The 4fσ level of Be³⁺ beside an antiproton at R = 8 bohr

An electron in ℝ³ has H = −½Δ − 4/r_A + 1/r_B in atomic units, with A and B fixed 8 apart. In ξ = (r_A+r_B)/8 and η = (r_B−r_A)/8, 4fσ has axial angular momentum m = 0, no node in ξ and 3 nodes in η. We enclose the 4fσ eigenvalue E.

Bounds are rounded outwards (lower ones down, upper ones up). Gaps and percentages come from the printed numbers, unless stated otherwise.

At R = 0 the level is the 4f state of charge 3, at −9/32. At large R, 4fσ becomes A's n = 4 parabolic state with n₁ = 0, n₂ = 3, at −1/2. The multipole series −1/2 + 1/R + 9/(2R²) + 39/(2R³) estimates −0.267, without proof.

With E = −(1/32)p², 2r_Ar_B(H−E) splits into
X = −∂(ξ²−1)∂ + p²(ξ²−1) − 24ξ on ξ > 1 and Y = −∂(1−η²)∂ + p²(1−η²) − 40η on |η| < 1.
Let α be X's lowest eigenvalue, and β Y's fourth. Both grow with p, and they cancel at the p of 4fσ. So any p and λ with α ≥ λ ≥ −β prove E ≥ −(1/32)p², and the reverse inequalities prove the reverse.

For a lower bound take p = 3.05 and λ = −21.9, and put ν = 24/2p = 240/61 and x = 6.1(ξ−1). Expand in Laguerre functions, f = e^(−x/2) Σ cₖLₖ(x). X is the diagonal 12.2(k+1/2) − ν(ν−1) − 24, plus D†D with D = x d/dx + x/2 − 179/61. D†D is a sum of squares that link neighbouring k. Dropping the squares that reach k ≥ 3 can only lower X + 21.9. It leaves a diagonal tail ≥ 29.0 and this form, exact in the proof and rounded here:
−7.545c₀² + 4.655c₁² + 16.85c₂² + (2.934c₀ + c₁)² + (1.934c₁ + 2c₂)².
Gaussian elimination, here and below on the exact form, gives the pivots 1.07 (c₀), 1.32 (c₁), 9.48 (c₂). Each negative one counts an eigenvalue under λ, and with no negative pivot, α ≥ −21.9.

On series Σ (2l+1)uₗPₗ(η) of Legendre polynomials, Y − 21.9 has the form Σ [(2l+1)(l²+l−61.9)uₗ² + 40(l+1)(uₗ−uₗ₊₁)² + 9.3025(l+1)(l+2)(uₗ−uₗ₊₂)²/(2l+3)]. Dropping the squares that reach l ≥ 11 leaves a tail ≥ 70.1 and this symmetric 11×11 band matrix:
l | diagonal | to l+1 | to l+2 | pivot
0 | −15.70 | −40 | −6.202 | −15.7
1 | −48.54 | −80 | −11.16 | 53.4
2 | −57.35 | −120 | −15.95 | −132
3 | −37.46 | −160 | −20.67 | 95.0
4 | 24.22 | −200 | −25.37 | −192
5 | 139.8 | −240 | −30.05 | 414
6 | 321.4 | −280 | −34.73 | 219
7 | 581.0 | −320 | −39.40 | 181
8 | 930.5 | −360 | −44.06 | 180
9 | 1333 | −400 | – | 249
10 | 1454 | – | – | 407
With 3 negative pivots, β ≥ 21.9 and E ≥ −(1/32)(3.05)² ≥ −0.2908.

For an upper bound keep every square, but set the coefficients with k ≥ 3 or l ≥ 11 to zero, which can only raise α and β. At p = 3.03, λ = −21.9 and ν = 400/101, X + 21.9 gives
−7.764c₀² + 4.356c₁² + 16.48c₂² + (2.960c₀ + c₁)² + (1.960c₁ + 2c₂)² + (0.9604c₂)²,
which is about −2.6 at (c₀, c₁, c₂) = (11, −4, 1), so α < −21.9. Y − 21.9 gives Σ [(2l+1)(l²+l−61.9)uₗ² + 40(l+1)(uₗ−uₗ₊₁)² + 9.1809(l+1)(l+2)(uₗ−uₗ₊₂)²/(2l+3)]:
l | diagonal | to l+1 | to l+2 | pivot
0 | −15.78 | −40 | −6.121 | −15.8
1 | −48.68 | −80 | −11.02 | 52.7
2 | −57.64 | −120 | −15.74 | −134
3 | −37.88 | −160 | −20.40 | 92.6
4 | 23.68 | −200 | −25.04 | −199
5 | 139.2 | −240 | −29.66 | 404
6 | 320.6 | −280 | −34.28 | 214
7 | 580.0 | −320 | −38.88 | 169
8 | 929.5 | −360 | −43.49 | 127
9 | 1381 | −400 | – | −186
10 | 1946 | – | – | 3572
With 4 negative pivots, β < 21.9 and E < −0.2869.

Keeping N Laguerre and L Legendre terms, and tuning p, gives these bounds on E. The spreads are the distances between the two bounds on α, and on β, at the true p.
N | L | α spread | β spread | lower | upper | gap/(−E) | time
0 | 0 | – | – | −21.0 | none | – | 7 ms
2 | 5 | 0.5 | 33 | −2.01 | −0.10 | 662% | 8 ms
2 | 7 | 0.5 | 9 | −0.723 | −0.226 | 172% | 10 ms
2 | 9 | 0.5 | 1 | −0.318 | −0.282 | 12% | 8 ms
3 | 11 | 0.003 | 0.02 | −0.28902 | −0.28854 | 0.17% | 9 ms
4 | 13 | 5×10⁻⁸ | 8×10⁻⁵ | −0.2886045 | −0.2886027 | 0.00062% | 10 ms
4 | 15 | 5×10⁻⁸ | 1×10⁻⁷ | −0.2886028743 | −0.2886028707 | 1.2×10⁻⁶% | 9 ms
The first row, with no squares, solves 2p + 12/p − 144/p² = 52. With long cuts but one whole group of squares omitted, the bound is −2.39 without 40(1−η) (728% too low), −0.820 without p²(1−η²) (184% too low) and −0.405 without D†D (40% too low). The estimate −0.267 was 7.5% too high.

Uncertified, the eigenfunctions of X and Y for 4fσ have ⟨ξ⟩ = 1.316, ⟨ξ²⟩ = 1.813, ⟨η⟩ = 0.195 and ⟨η²⟩ = 0.268. So ⟨1/r_A⟩ = (1/4)(1.316 + 0.195)/(1.813 − 0.268) = 0.244, ⟨1/r_B⟩ = (1/4)(1.316 − 0.195)/(1.813 − 0.268) = 0.181. Their unrounded values give ⟨−½Δ⟩ = 0.508 and, by the virial theorem, dE/dR = −0.027.

Changing B's charge at R = 8, cuts that reach a gap of 0.01% before rounding give:
Z_B | p | N | L | E
0 | 4.0 | 3 | 13 | [−0.50003, −0.49999]
−0.25 | 3.8 | 4 | 12 | [−0.44028, −0.44023]
−0.5 | 3.5 | 4 | 12 | [−0.38594, −0.38589]
−0.75 | 3.3 | 4 | 12 | [−0.33559, −0.33555]
−1 | 3.0 | 4 | 13 | [−0.28861, −0.28860]
−1.25 | 2.8 | 4 | 13 | [−0.24484, −0.24483]
−1.5 | 2.6 | 4 | 13 | [−0.20426, −0.20425]